Raising a lower bound with T1 and T2 operators, a few at a time: one N–H σ bond and one N–N σ bond of hydrazine with the three bonds at N2 each 16° out of plane

Hydrazine (H₄N₂, SMILES NN, with its heavy atoms numbered from the left), with the three bonds at N2 each 16° out of plane. Bond lengths in Å: N1–N2 1.42; N2–H5 1.02. We keep 4 electrons in 4 atom-centred combinations of RHF/6-31G* orbitals, and freeze the other 14. They are 1 = sp(N1→N2), 2 = sp(N2→N1), 3 = sp(N2→H5), 4 = s(H5).

Let a_p and b_p remove an up and a down electron from orbital p, and E_pq = a_p†a_q + b_p†b_q. Then H = Σ h_pq E_pq + ½ Σ (pq|rs) (E_pq E_rs − δ_qr E_ps) is defined by these rounded integrals, with h_pq = h_qp and (pq|rs) = (qp|rs) = (rs|pq). Any others are set to zero. That can drop small repulsion integrals, apart from their mean field, which we add to h. With that and the rounding, this H is only a model of the active space. Energies are in millihartree.
h11 = −1800, h22 = −2251, h33 = −2328, h44 = −1579, h12 = −464, h13 = −75, h14 = −41, h23 = −188, h24 = −51, h34 = −450
(11|11) = 900, (11|22) = 528, (11|33) = 396, (11|44) = 274, (22|22) = 905, (22|33) = 739, (22|44) = 399, (33|33) = 952, (33|44) = 530, (44|44) = 795
(12|12) = 16, (13|13) = 3, (23|23) = 70, (24|24) = 7, (34|34) = 17
(11|12) = 13, (11|13) = −16, (11|14) = −7, (11|23) = 29, (11|24) = 17, (11|34) = −5, (22|12) = 14, (22|13) = 6, (22|14) = −2, (22|23) = 33, (22|24) = 25, (22|34) = −23, (33|12) = −14, (33|13) = 16, (33|14) = −2, (33|23) = 25, (33|24) = 7, (33|34) = 4, (44|12) = −2, (44|13) = 10, (44|14) = −4, (44|23) = 13, (44|24) = −20, (44|34) = 34
(12|23) = 7, (13|23) = −5, (23|24) = −4, (23|34) = 4, (24|34) = −4

E₀ is the lowest energy of this finite-basis H for 4 electrons with total spin 0. ⟨H⟩ is linear in the moments γ_pq = ⟨E_pq⟩ and Γ(pq|rs) = ⟨E_pq E_rs⟩ − δ_qr γ_ps, the spin-free one- and two-electron reduced density matrices (RDMs). As H is real, we can take the state to be real, with γ_pq = γ_qp and Γ(pq|rs) = Γ(rs|pq) = Γ(qp|sr). Minimizing ⟨H⟩ over all values of the moments that meet a chosen set of necessary conditions is a semidefinite program, and gives a lower bound (the variational 2-RDM method, or bootstrap).

Our operators are the excitations E_pq, the triplet excitations M_pq = √6 b_p†a_q, the singlet pairs S_pq = b_q a_p + b_p a_q, the triplet pairs T_pq = √6 a_q a_p, the hole pairs S† and T†, and c_p = √2 a_p and c†. The square roots only clear fractions. Averaging a state over all directions of its spin leaves γ and Γ unchanged, so we always do so, for trial states too. Then γ and Γ determine the averages of our operators' products, through ⟨a_p†a_q⟩ = γ_pq/2, ⟨a_p†b_r†b_s a_q⟩ = [2Γ(pq|rs) + Γ(ps|rq)]/6 and ⟨a_p†a_r†a_s a_q⟩ = [Γ(pq|rs) − Γ(ps|rq)]/6, and the same with a and b exchanged.

The N-representability conditions that we impose are:
- Sum rules, two for the number of electrons and one for the total spin: Σ γ_pp = 4, Σ_r Γ(pq|rr) = 3γ_pq and Σ_r Γ(pr|rq) = 0.
- The square O†O has ⟨O†O⟩ ≥ 0 for every real combination O of the operators in a chosen basis, so that their moment matrix ⟨A†B⟩ is positive semidefinite. It has a block for each type of operator, and the constant 1 counts as type E. Complete blocks give the P (S, T), Q (S†, T†) and G (E, M) conditions.

For a cubic operator O, the three-body terms cancel in the anticommutator {O†, O} = O†O + OO†, which we take as its square. So ⟨{O†, O}⟩ ≥ 0 is one more condition on the same moments (Erdahl). Cubic operators in the basis get blocks of their own, with entries ⟨{A†, B}⟩. The blocks Ec and Ma hold the products E_pq c_r (spin 1/2) and M_pq a_r (spin 3/2), and if complete they give the T2 condition. Sc and Ta hold S_pq c_r (spin 1/2) and T_pq a_r (spin 3/2), and give T1. Not all are independent, as S_pq c_r + S_qr c_p + S_rp c_q = 0.

This H is small enough to diagonalize, so we do that first. To make a trial state, we take the main kets of the exact lowest state, and optimize and round their amplitudes. This trial state, which we don't normalize, gives an upper bound. In its kets, pq creates the singlet pair a_p†b_q† + a_q†b_p†, and pp creates a_p†b_p†.
ψ = 500|12 33⟩ + 470|12 34⟩ + 436|11 33⟩ + 388|22 34⟩ + 386|22 33⟩ + 369|11 34⟩ + 292|12 44⟩ + 268|22 44⟩ + 212|11 44⟩ − 30|14 33⟩ − 24|24 33⟩ − 16|11 22⟩ + 16|14 23⟩ − 12|14 22⟩ − 10|33 44⟩ + 8|13 44⟩ − 7|11 23⟩ − 7|13 22⟩ + 7|23 44⟩
Its energy is U ≈ −6655.083, and its correlation energy, counted from the determinant of its most occupied natural orbitals, is 38. The orbitals hold 0.99, 1.01, 1.22 and 0.78 electrons. By the gap we mean U minus the lower bound, and by a gain or loss a rise or fall of the lower bound. We also use E₀ to judge our progress and decide when to stop.

We start with every linear and quadratic operator in the basis. The bound is then −6655.994.

At each step we look for single operators or small groups that would rule out the current minimizer, and shortlist them, mainly by cheap estimates that use ψ. We try each candidate by solving again, and keep the one that raises the bound most per operator. Those that we show or work through are picked afterwards: the winner, and a sample that favours large gains and violations. Choices are made before rounding, and ties or very near ties are broken arbitrarily. Gains, losses and computed bounds follow from the rounded gaps, so a very small gain or loss shows as zero. Moments, matrix entries, weights and other diagnostics are each rounded from unrounded values, so they can disagree in the last digits, or show as zero when small. Numbers are computed in floating point unless they are called proved. Proved bounds are rounded outwards, and the windows between them come from the printed numbers, as do percentages. By the minimizer we mean the optimal moments, taken near their analytic centre if they aren't unique.

The dual solution is a certificate: it writes ⟨H⟩ as the bound plus nonnegative terms, such as weighted squares. A term's slack is its value in ψ, so the slacks add up to the gap and show where the bound, or ψ, falls short. In a tight certificate, an operator's square can therefore have a large weight only if the operator nearly annihilates ψ. A certificate's split into squares isn't unique, so squares that we quote in different places can come from different splits. In tables, O combines the new operators, and perhaps some already in the basis, so that its square has a negative average at the minimizer.

Step 1. The gap is 0.911. We try 22 candidates, and show 10.
Slack in each block or other part of the certificate, leaving out any that rounds to zero: E 0.49, M 0.25, S 0.06, S† 0.05, T 0.03, T† 0.03.
The off-diagonal moments that lower the minimizer's energy most, relative to ψ, are Γ(23|32) = −0.619 (−0.614 in ψ; coefficient 70 in ⟨H⟩, counting every term with this moment), Γ(23|23) = −0.011 (−0.007 in ψ; coefficient 70 in ⟨H⟩), γ13 = 0.0197 (0.0177 in ψ; coefficient −150 in ⟨H⟩) and Γ(11|23) = 0.010 (0.014 in ψ; coefficient 58 in ⟨H⟩).
add | O | ⟨{O†, O}⟩ | in ψ | gain
E11c2, E14c1, E31c2, E31c4, E32c1 | E32c1 − 0.93 E31c2 + 0.04 E31c4 + 0.03 E11c2 − 0.03 E14c1 | −0.0016 | 0.0053 | 0.030
M11a2, M12a3, M13a4, M31a4, M42a4 | M11a2 + 0.8 M13a4 + 0.1 M42a4 + 0.08 M31a4 − 0.05 M12a3 | −0.0033 | 0.0014 | 0.206
M11a2, M12a3, M13a4, M42a4 | M11a2 + 0.8 M13a4 − 0.05 M12a3 + 0.05 M42a4 | −0.0026 | 0.0020 | 0.162
M11a3, M21a4, M33a4, M41a2 | M41a2 + 0.9 M33a4 + 0.16 M21a4 + 0.15 M11a3 | −0.0027 | 0.0016 | 0.090
M11a3, M21a4, M33a4, M41a2, M43a4 | M33a4 + 0.9 M41a2 + 0.6 M43a4 + 0.2 M11a3 + 0.2 M21a4 | −0.0050 | 0.0037 | 0.136
M11a3, M21a4, M41a2 | M41a2 + 0.1 M11a3 + 0.1 M21a4 | −0.00053 | 0.0013 | 0.009
M11a4, M33a4 | M33a4 + 0.02 M11a4 | −0.00051 | 0.0010 | 0.018
S11c3, S13c2, S22c4, S23c1, S33c4 | S23c1 − 0.4 S13c2 − 0.4 S33c4 + 0.3 S22c4 + 0.07 S11c3 | −0.0047 | 0.0019 | 0.223
S11c3, S14c2, S22c4, S44c1, S44c3 | S44c3 − 0.8 S14c2 − 0.4 S11c3 + 0.1 S22c4 − 0.04 S44c1 | −0.0052 | 0.0038 | 0.082
S11c3, S14c2, S23c1, S33c1, S44c3 | S44c3 − 0.7 S14c2 − 0.4 S11c3 − 0.13 S23c1 − 0.03 S33c1 | −0.0053 | 0.0017 | 0.087
We keep S11c3, S13c2, S22c4, S23c1 and S33c4. To see why S23c1 and S22c4 go together, note that S23c1|12 33⟩ = −0.5 S22c4|22 34⟩. These kets have amplitudes 500 and 388 in ψ, so they cancel in S23c1 + 0.64 S22c4. Its square averages to 0.045 in ψ, against 0.56 for S23c1 alone. The new certificate has S22c4 in the square of S23c1 − 0.45 S13c2 − 0.37 S33c4 + 0.28 S22c4 + …, with weight 87.

Step 2. The gap is 0.688. We try 23 candidates.
As a check, we then solve for each operator not yet in block Sc, with these gains: S11c2 → 0.062; S11c4 → 0.013; S12c3 → 0.000; S12c4 → 0.001; S13c4 → 0.172; S14c2 → 0.001; S14c3 → 0.173; S22c1 → 0.002; S22c3 → 0.006; S23c4 → 0.000; S24c1 → 0.006; S24c3 → 0.000; S33c1 → 0.018; S33c2 → 0.165; S34c1 → 0.174; S34c2 → 0.000; S44c1 → 0.002; S44c2 → 0.123; S44c3 → 0.021.
The best of these is also the best of our candidates. We keep S34c1, which takes three electrons from sp(N1→N2), sp(N2→H5) and s(H5). The new certificate has S34c1 in the square of S23c1 − 0.61 S33c4 − 0.56 S13c2 + 0.21 S22c4 − 0.03 S34c1 + …, with weight 94, and its cross terms with S34c1 supply 2.2 of the coefficient 14 of Γ(12|32) in ⟨H⟩.

Step 3. The gap is 0.514. We try 24 candidates, and show 9.
Terms with most slack, taking at most one from each block: the square of E11 − 0.5 E33 + 0.41 E21 − 0.49 + … with weight 295 has 0.12; the square of M12 + 0.97 M34 + 0.6 M43 + 0.52 M21 + … with weight 8.2 has 0.07.
The minimizer has Γ(23|23) = −0.0088 (−0.0070 in ψ; coefficient 70 in ⟨H⟩) and Γ(11|44) = 0.7481 (0.7514 in ψ). For A = S33c4, B = S11c4, C = S22c4 and D = S34c1,
⟨{A†, A}⟩ = 8 − 8γ33 − 4γ44 + 4Γ(33|33) + 4Γ(33|44) = 0.0053
⟨{A†, B}⟩ = 4Γ(13|13) = −0.0254, ⟨{B†, B}⟩ = 8 − 8γ11 − 4γ44 + 4Γ(11|11) + 4Γ(11|44) = 1.489
⟨{A†, C}⟩ = 4Γ(23|23) = −0.0352, ⟨{B†, C}⟩ = 4Γ(12|12) = 1.5955, ⟨{C†, C}⟩ = 8 − 8γ22 − 4γ44 + 4Γ(22|22) + 4Γ(22|44) = 1.729
⟨{A†, D}⟩ = 2γ13 − 2Γ(13|33) + 2Γ(14|43) = −0.076, ⟨{B†, D}⟩ = 2γ13 − 2Γ(11|13) − 2Γ(13|44) − 2Γ(14|43) = 0.045, ⟨{C†, D}⟩ = −2Γ(12|32) = −0.033, ⟨{D†, D}⟩ = 4 − 2γ11 − 2γ33 − 2γ44 + Γ(11|33) + Γ(11|44) + 2Γ(33|44) + 2Γ(34|43) = 2.23
So O = A − 0.5B + 0.5C + 0.05D has ⟨{O†, O}⟩ = −0.0037, against 0.0034 in ψ.
Adding S11c4 gains 0.156.
Gains from other candidates: S11c2 → 0.024; S13c4 → 0.008; S14c2 → 0.017; S14c3 → 0.008; S24c3 → 0.007; S24c3 and S33c1 → 0.063; S24c3, S33c1 and S44c1 → 0.180; S44c2 → 0.017.
We keep S11c4, which takes three electrons from sp(N1→N2) and s(H5). Note that (S11c4)†|22 33⟩ = (S22c4)†|11 33⟩. These kets have amplitudes 386 and 436 in ψ, so they cancel in the adjoint of S11c4 − 0.89 S22c4. Its square averages to 0.019 in ψ, against 1.5 for S11c4 alone. The new certificate has S11c4 in the square of S13c2 + 0.86 S22c4 + 0.85 S33c4 − 0.77 S11c4 + 0.07 S34c1 + …, with weight 17, and its cross terms with S11c4 supply 3.9 of the coefficient 20 of Γ(13|44) in ⟨H⟩.

Step 4. The gap is 0.358. We try 22 candidates, and show 8.
Terms with most slack: the square of E11 − E33 + 0.52 E21 − 0.48 E12 + … with weight 161 has 0.10; the square of S23c1 − 0.63 S33c4 − 0.49 S13c2 + 0.26 S22c4 + … with weight 90 has 0.042; the square of S12 − 0.64 S22 − 0.58 S11 − 0.22 S33 + … with weight 66 has 0.030.
For A = S33c4, B = S33c2, C = S34c1 and D = S13c2,
⟨{A†, A}⟩ = 8 − 8γ33 − 4γ44 + 4Γ(33|33) + 4Γ(33|44) = 0.00551
⟨{A†, B}⟩ = −4γ24 + 4Γ(24|33) = −0.0850, ⟨{B†, B}⟩ = 8 − 4γ22 − 8γ33 + 4Γ(22|33) + 4Γ(33|33) = 1.650
⟨{A†, C}⟩ = 2γ13 − 2Γ(13|33) + 2Γ(14|43) = −0.0784, ⟨{B†, C}⟩ = 2Γ(12|43) = 1.791, ⟨{C†, C}⟩ = 4 − 2γ11 − 2γ33 − 2γ44 + Γ(11|33) + Γ(11|44) + 2Γ(33|44) + 2Γ(34|43) = 2.234
⟨{A†, D}⟩ = 2Γ(13|24) = 0.0207, ⟨{B†, D}⟩ = −4γ13 + 2Γ(13|22) + 4Γ(13|33) = 0.002, ⟨{C†, D}⟩ = γ24 + Γ(12|41) − Γ(23|34) − Γ(24|33) = −0.031, ⟨{D†, D}⟩ = 4 − 2γ11 − 2γ22 − 2γ33 + Γ(11|22) + 2Γ(11|33) + 2Γ(13|31) + Γ(22|33) = 0.64
So O = A + 0.11B − 0.05C − 0.04D has ⟨{O†, O}⟩ = −0.00027, against 0.00069 in ψ.
Adding S33c2 gains 0.026.
Other candidates:
add | O | ⟨{O†, O}⟩ | in ψ | gain
S11c2, S44c2 | S11c2 − 0.85 S22c4 + 0.63 S11c4 − 0.4 S13c2 − 0.15 S44c2 + 0.12 S34c1 | −0.0033 | 0.00051 | 0.125
S13c4 | S13c4 + 0.7 S33c4 + 0.65 S22c4 + 0.57 S34c1 − 0.56 S11c4 + 0.25 S13c2 | −0.00089 | 0.00044 | 0.004
S22c3 | S22c4 − 0.655 S11c4 + 0.35 S23c1 + 0.34 S13c2 + 0.07 S22c3 + 0.03 S34c1 | −0.00010 | 0.0015 | 0.003
S24c1 | S23c1 − 0.7 S33c4 − 0.48 S13c2 + 0.27 S22c4 − 0.11 S24c1 − 0.03 S34c1 | −0.00037 | 0.00052 | 0.017
S33c1 | S33c4 − 0.73 S22c4 + 0.5 S11c4 − 0.5 S13c2 − 0.05 S11c3 + 0.05 S33c1 | −0.0019 | 0.00055 | 0.039
S44c1 | S22c4 − 0.8 S33c4 − 0.7 S11c4 + 0.6 S13c2 + 0.06 S11c3 − 0.06 S44c1 | −0.0024 | 0.00076 | 0.044
S44c2 | S22c4 − 0.7 S11c4 + 0.6 S13c2 + 0.11 S44c2 − 0.06 S34c1 + 0.05 S11c3 | −0.0015 | 0.00029 | 0.068
We keep S44c2, which takes three electrons from sp(N2→N1) and s(H5).

Step 5. The gap is 0.290. We try 22 candidates, and show 7.
Slack by part: E 0.153, M 0.017, S 0.038, S† 0.014, T 0.012, T† 0.012, Sc 0.044.
For A = S11c2, B = S11c3, C = S23c1 and D = S34c1,
⟨{A†, A}⟩ = 8 − 8γ11 − 4γ22 + 4Γ(11|11) + 4Γ(11|22) = 0.00275
⟨{A†, B}⟩ = −4γ23 + 4Γ(11|23) = −0.0535, ⟨{B†, B}⟩ = 8 − 8γ11 − 4γ33 + 4Γ(11|11) + 4Γ(11|33) = 1.717
⟨{A†, C}⟩ = 2γ13 − 2Γ(11|13) − 2Γ(12|23) − 2Γ(13|22) = −0.0115, ⟨{B†, C}⟩ = 2γ12 − 2Γ(11|12) − 2Γ(12|33) − 2Γ(13|32) = −0.205, ⟨{C†, C}⟩ = 4 − 2γ11 − 2γ22 − 2γ33 + Γ(11|22) + Γ(11|33) + 2Γ(22|33) + 2Γ(23|32) = 0.56
⟨{A†, D}⟩ = −2Γ(13|24) − 2Γ(14|23) = −0.0382, ⟨{B†, D}⟩ = 2γ14 − 2Γ(11|14) − 2Γ(13|34) − 2Γ(14|33) = −0.010, ⟨{C†, D}⟩ = −2γ24 + Γ(11|24) + 2Γ(23|34) + 2Γ(24|33) = 0.00, ⟨{D†, D}⟩ = 4 − 2γ11 − 2γ33 − 2γ44 + Γ(11|33) + Γ(11|44) + 2Γ(33|44) + 2Γ(34|43) = 2.23
So O = A + 0.035B + 0.03C + 0.02D has ⟨{O†, O}⟩ = −0.00016, against 0.00082 in ψ.
Adding S11c2 gains 0.057.
Gains from other candidates: S13c4 → 0.008; S14c2 → 0.017; S23c4, S24c3 and S33c2 → 0.144; S24c1 → 0.026; S24c3 and S33c2 → 0.042; S44c3 → 0.009.
We keep S11c2, which takes three electrons from sp(N1→N2) and sp(N2→N1). The new certificate has S11c2 in the square of S11c2 + 0.17 S23c1 + 0.15 S33c4 + 0.05 S11c3 + …, with weight 108, and its cross terms with S11c2 supply 42 of the coefficient 58 of Γ(11|23) in ⟨H⟩.

Step 6. The gap is 0.233. We try 22 candidates, and show 8.
Terms with most slack: the square of E33 + 0.89 E22 − 0.51 E34 − 2.28 + … with weight 493 has 0.06; the square of S23c1 − 0.95 S11c2 − 0.86 S33c4 − 0.71 S13c2 + … with weight 40 has 0.033; the square of M12 − 0.92 M11 − 0.89 M21 + 0.62 M22 + … with weight 33 has 0.015.
The minimizer has Γ(23|32) = −0.6172 (−0.6141 in ψ; coefficient 70 in ⟨H⟩) and Γ(14|41) = −0.3939 (−0.3915 in ψ; coefficient 0 in ⟨H⟩). For A = S13c4, B = S23c1, C = S34c1 and D = S13c2,
⟨{A†, A}⟩ = 4 − 2γ11 − 2γ33 − 2γ44 + 2Γ(11|33) + Γ(11|44) + 2Γ(13|31) + Γ(33|44) = 0.601358
⟨{A†, B}⟩ = γ24 + Γ(12|41) − Γ(23|34) − Γ(24|33) = −0.029770, ⟨{B†, B}⟩ = 4 − 2γ11 − 2γ22 − 2γ33 + Γ(11|22) + Γ(11|33) + 2Γ(22|33) + 2Γ(23|32) = 0.55712
⟨{A†, C}⟩ = −2 + γ11 + γ33 + γ44 − Γ(11|33) − Γ(13|31) + Γ(14|41) − Γ(33|44) − Γ(34|43) = −1.157104, ⟨{B†, C}⟩ = −2γ24 + Γ(11|24) + 2Γ(23|34) + 2Γ(24|33) = 0.001306, ⟨{C†, C}⟩ = 4 − 2γ11 − 2γ33 − 2γ44 + Γ(11|33) + Γ(11|44) + 2Γ(33|44) + 2Γ(34|43) = 2.23428
⟨{A†, D}⟩ = −2γ24 + Γ(11|24) + Γ(24|33) = −0.014232, ⟨{B†, D}⟩ = −2 + γ11 + γ22 + γ33 − Γ(11|33) + Γ(12|21) − Γ(13|31) − Γ(22|33) − Γ(23|32) = 0.59495, ⟨{C†, D}⟩ = γ24 + Γ(12|41) − Γ(23|34) − Γ(24|33) = −0.02977, ⟨{D†, D}⟩ = 4 − 2γ11 − 2γ22 − 2γ33 + Γ(11|22) + 2Γ(11|33) + 2Γ(13|31) + Γ(22|33) = 0.63881
So O = A + 0.54B + 0.51C − 0.454D has ⟨{O†, O}⟩ = −0.000066, against 0.00038 in ψ.
Adding S13c4 gains 0.028.
Other candidates:
add | O | ⟨{O†, O}⟩ | in ψ | gain
S14c2 | S22c4 − 0.76 S11c4 + 0.6 S13c2 + 0.43 S14c2 + 0.29 S11c3 + 0.04 S44c2 | −0.0010 | 0.00087 | 0.020
S22c3 | S11c2 − 0.4 S33c4 + 0.38 S23c1 + 0.26 S22c3 + 0.18 S22c4 − 0.16 S11c3 | −0.00043 | 0.0010 | 0.025
S22c3, S33c1, S44c1 | S33c4 + 0.9 S11c2 + 0.06 S44c2 + 0.03 S44c1 + 0.02 S22c3 + 0.02 S33c1 | −0.00042 | 0.00016 | 0.062
S24c1 | S23c1 − 0.65 S13c2 − 0.63 S33c4 + 0.18 S11c4 − 0.09 S24c1 − 0.037 S34c1 | −0.00014 | 0.00035 | 0.026
S24c3 | S33c4 + 0.6 S23c1 − 0.58 S13c2 + 0.18 S44c2 − 0.14 S24c3 − 0.13 S34c1 | −0.00045 | 0.00023 | 0.031
S34c2 | S33c4 + 0.53 S23c1 − 0.52 S13c2 + 0.17 S44c2 − 0.12 S34c1 + 0.07 S34c2 | −0.00044 | 0.00017 | 0.027
S44c3 | S44c3 − 0.6 S11c2 − 0.6 S33c4 − 0.14 S34c1 + 0.111 S44c2 | −0.000082 | 0.00091 | 0.012
We keep S24c3, which takes three electrons from sp(N2→N1), sp(N2→H5) and s(H5).

Step 7. The gap is 0.202. We try 20 candidates, and show 8.
Slack by part: E 0.100, M 0.017, S 0.014, S† 0.012, T 0.006, T† 0.006, Sc 0.047.
add | O | ⟨{O†, O}⟩ | in ψ | gain
S12c4, S13c4, S22c3 | S11c2 − 0.93 S11c3 + 0.65 S22c3 + 0.32 S12c4 + 0.05 S11c4 − 0.01 S13c4 | −0.0022 | 0.0015 | 0.083
S12c4, S22c3 | S11c2 − 0.94 S11c3 + 0.68 S22c3 + 0.33 S12c4 + 0.24 S23c1 + 0.2 S11c4 | −0.0036 | 0.0012 | 0.044
S14c2 | S22c4 − 0.76 S11c4 + 0.6 S13c2 + 0.47 S14c2 + 0.3 S11c3 + 0.04 S44c2 | −0.0016 | 0.0012 | 0.028
S22c1 | S22c1 + S22c4 − 0.68 S11c4 + 0.64 S13c2 + 0.1 S11c3 + 0.05 S44c2 | −0.0010 | 0.0018 | 0.024
S23c4 | S23c4 − 0.9 S24c3 + 0.6 S22c4 − 0.5 S33c4 − 0.48 S11c4 + 0.4 S23c1 | −0.0020 | 0.0034 | 0.041
S33c1 | S11c2 + 0.9 S33c4 + 0.11 S24c3 + 0.1 S33c1 + 0.03 S11c3 + 0.03 S34c1 | −0.00039 | 0.00022 | 0.060
S33c2 | S44c2 − 0.72 S24c3 − 0.67 S33c2 − 0.34 S34c1 + 0.26 S23c1 + 0.12 S22c4 | −0.0014 | 0.00043 | 0.010
S44c1 | S33c4 + 0.8 S11c2 − 0.15 S23c1 − 0.08 S22c4 + 0.05 S34c1 + 0.04 S44c1 | −0.00032 | 0.00029 | 0.054
We keep S33c1, which takes three electrons from sp(N1→N2) and sp(N2→H5).

Step 8. The gap is 0.142. We try 19 candidates, and show 8.
Terms with most slack: the square of E33 + 0.73 E22 − 0.52 E34 − 2.03 + … with weight 548 has 0.058; the square of S22c4 + 0.87 S13c2 − 0.78 S11c4 + 0.59 S33c4 + … with weight 42 has 0.016.
add | O | ⟨{O†, O}⟩ | in ψ | gain
S12c4 | S22c4 − 0.74 S11c4 + 0.6 S13c2 + 0.22 S11c3 − 0.15 S12c4 + 0.05 S44c2 | −0.00025 | 0.00085 | 0.026
S12c4, S22c1, S44c1 | S22c1 + 0.17 S11c3 − 0.105 S12c4 − 0.09 S24c3 + 0.08 S13c2 − 0.04 S44c1 | −0.00014 | 0.00012 | 0.056
S12c4, S22c3 | S11c3 − 0.8 S11c2 − 0.72 S22c3 − 0.34 S12c4 − 0.2 S23c1 − 0.18 S11c4 | −0.0013 | 0.0010 | 0.040
S14c2 | S22c4 − 0.75 S11c4 + 0.6 S13c2 + 0.4 S14c2 + 0.27 S11c3 + 0.04 S44c2 | −0.00086 | 0.00067 | 0.014
S24c1 | (no short one found with round coefficients and a sizeable violation) | – | – | 0.031
S33c2 | S44c2 − 0.8 S11c2 − 0.7 S24c3 − 0.63 S33c2 − 0.38 S34c1 − 0.05 S11c3 | −0.0016 | 0.00035 | 0.009
S44c1 | S33c1 − 0.73 S44c1 + 0.57 S24c3 − 0.38 S34c1 − 0.05 S23c1 + 0.04 S11c3 | −0.00043 | 0.00039 | 0.014
S44c3 | S44c3 + 0.53 S22c4 − 0.41 S11c4 + 0.253 S13c2 + 0.04 S24c3 + 0.035 S11c3 | −0.00012 | 0.0012 | 0.011
We keep S24c1, which takes three electrons from sp(N1→N2), sp(N2→N1) and s(H5). The new certificate has S24c1 in the square of S13c2 − 0.79 S23c1 + 0.68 S22c4 + 0.11 S24c1 + …, with weight 67, and its cross terms with S24c1 supply −37 of the coefficient −46 of Γ(22|34) in ⟨H⟩.

Step 9. The gap is 0.111. We try 12 candidates, and show 4.
add | O | ⟨{O†, O}⟩ | in ψ | gain
S22c1 | S22c1 + 0.58 S13c2 − 0.54 S23c1 + 0.19 S24c1 + 0.156 S11c3 + 0.02 S44c2 | −0.00014 | 0.00074 | 0.008
S22c3 | S11c3 − 0.8 S33c4 − 0.7 S22c3 + 0.57 S24c1 + 0.1 S13c2 + 0.1 S24c3 | −0.0010 | 0.00087 | 0.007
S44c1 | S33c1 − 0.73 S44c1 + 0.57 S24c3 − 0.38 S34c1 + 0.17 S24c1 + 0.15 S11c3 | −0.00030 | 0.00014 | 0.009
S44c3 | S44c3 + 0.54 S22c4 − 0.4 S11c4 + 0.27 S13c2 − 0.07 S24c1 + 0.04 S24c3 | −0.00029 | 0.00086 | 0.008
We keep S44c1, which takes three electrons from sp(N1→N2) and s(H5).

Step 10. The gap is 0.102. We try 11 candidates, and show 4.
Terms with most slack: the square of E33 + 0.76 E22 − 0.52 E34 − 1.92 + … with weight 395 has 0.045; the square of M11 + 0.93 M21 − 0.89 M12 + 0.47 M44 + … with weight 19 has 0.011.
add | O | ⟨{O†, O}⟩ | in ψ | gain
S14c2 | S33c1 − 0.71 S44c1 + 0.59 S24c3 − 0.383 S34c1 + 0.21 S14c2 + 0.165 S11c3 | −0.00011 | 0.00012 | 0.009
S22c1 | S22c1 + 0.93 S33c1 − 0.75 S44c1 + 0.4 S24c3 − 0.37 S34c1 + 0.08 S11c3 | −0.00063 | 0.0013 | 0.011
S22c3 | S11c3 − 0.9 S33c4 − 0.7 S22c3 + 0.57 S24c1 + 0.1 S13c2 − 0.05 S33c1 | −0.00060 | 0.00069 | 0.013
S44c3 | S44c3 − 0.6 S33c4 − 0.15 S24c1 − 0.09 S33c1 − 0.07 S11c3 + 0.07 S44c1 | −0.00016 | 0.00019 | 0.008
We keep S22c3, which takes three electrons from sp(N2→N1) and sp(N2→H5). Note that S22c3|22 33⟩ = S11c3|11 33⟩. These kets have amplitudes 386 and 436 in ψ, so they cancel in S22c3 − 0.89 S11c3. Its square averages to 0.016 in ψ, against 1.5 for S22c3 alone. The new certificate has S22c3 in the square of S11c3 − 0.71 S22c3 + 0.58 S24c1 + 0.1 S22c4 + …, with weight 64, and its cross terms with S22c3 supply −37 of the coefficient −46 of Γ(22|34) in ⟨H⟩.

Step 11. The gap is 0.089. We try 9 candidates.
As a check, we then solve for each operator not yet in block Sc, with these gains: S12c3 → 0.000; S12c4 → 0.013; S13c4 → 0.011; S14c2 → 0.013; S14c3 → 0.011; S22c1 → 0.009; S23c4 → 0.005; S33c2 → 0.018; S34c2 → 0.005; S44c3 → 0.014.
The best of these is also the best of our candidates. We keep S33c2, which takes three electrons from sp(N2→N1) and sp(N2→H5). The new certificate has S33c2 in the square of S23c1 + 0.94 S33c4 + 0.68 S22c4 + 0.6 S33c2 + …, with weight 27.

With 15 operators added, the bound is −6655.154 and the gap is 0.071. We stop here, because little is left to gain in this way.

Gains from completing one block: Ec → 0.055; Ma → 0.012; Sc → 0.012; Ta → 0.000.
Completing every cubic block would leave a gap of 0.016.

To see which of the first 10 choices still matter, we take each out of the final basis in turn:
operators | gain when added | loss if removed now
S11c3, S13c2, S22c4, S23c1, S33c4 | 0.223 | 0.529
S34c1 | 0.174 | 0.042
S11c4 | 0.156 | 0.054
S44c2 | 0.068 | 0.004
S11c2 | 0.057 | 0.029
S24c3 | 0.031 | 0.016
S33c1 | 0.060 | 0.026
S24c1 | 0.031 | 0.015
S44c1 | 0.009 | 0.026
S22c3 | 0.013 | 0.022

The sum-of-squares certificate for the conditions that we chose, rounded to rational numbers and verified in exact arithmetic, proves E₀ ≥ −6655.154. These are some of its main squares:
weight | operator | slack
215 | E33 + 0.89 E22 − 0.51 E34 − 1.85 + … | 0.036
137 | S23c1 − 0.6 S13c2 + 0.26 S22c4 + 0.14 S11c2 + … | 0.001
131 | S33c4 + 0.48 S11c2 + 0.12 S33c2 − 0.11 S44c2 + … | 0.005
42 | S33c1 − 0.72 S44c1 − 0.43 S34c1 − 0.42 S11c3 + … | 0.001
26 | S22c4 − 0.76 S11c4 + 0.52 S13c2 − 0.35 S11c2 + … | 0.001
23 | S11c3 − 0.71 S22c3 + 0.59 S24c1 + 0.42 S44c2 + … | 0.0004
Note that S33c4|14 33⟩ = S33c2|12 33⟩. These kets have amplitudes −30 and 500 in ψ, so they cancel in S33c4 + 0.06 S33c2. Its square averages to 0.0018 in ψ, against 0.0062 for S33c4 alone.

With the trial state, we have proved −6655.154 ≤ E₀ ≤ −6655.082, a window of 0.072, or 0.19% of ψ's correlation energy. Our earlier diagonalization gave E₀ ≈ −6655.099, so the lower bound is off by 0.055 and the upper by 0.017.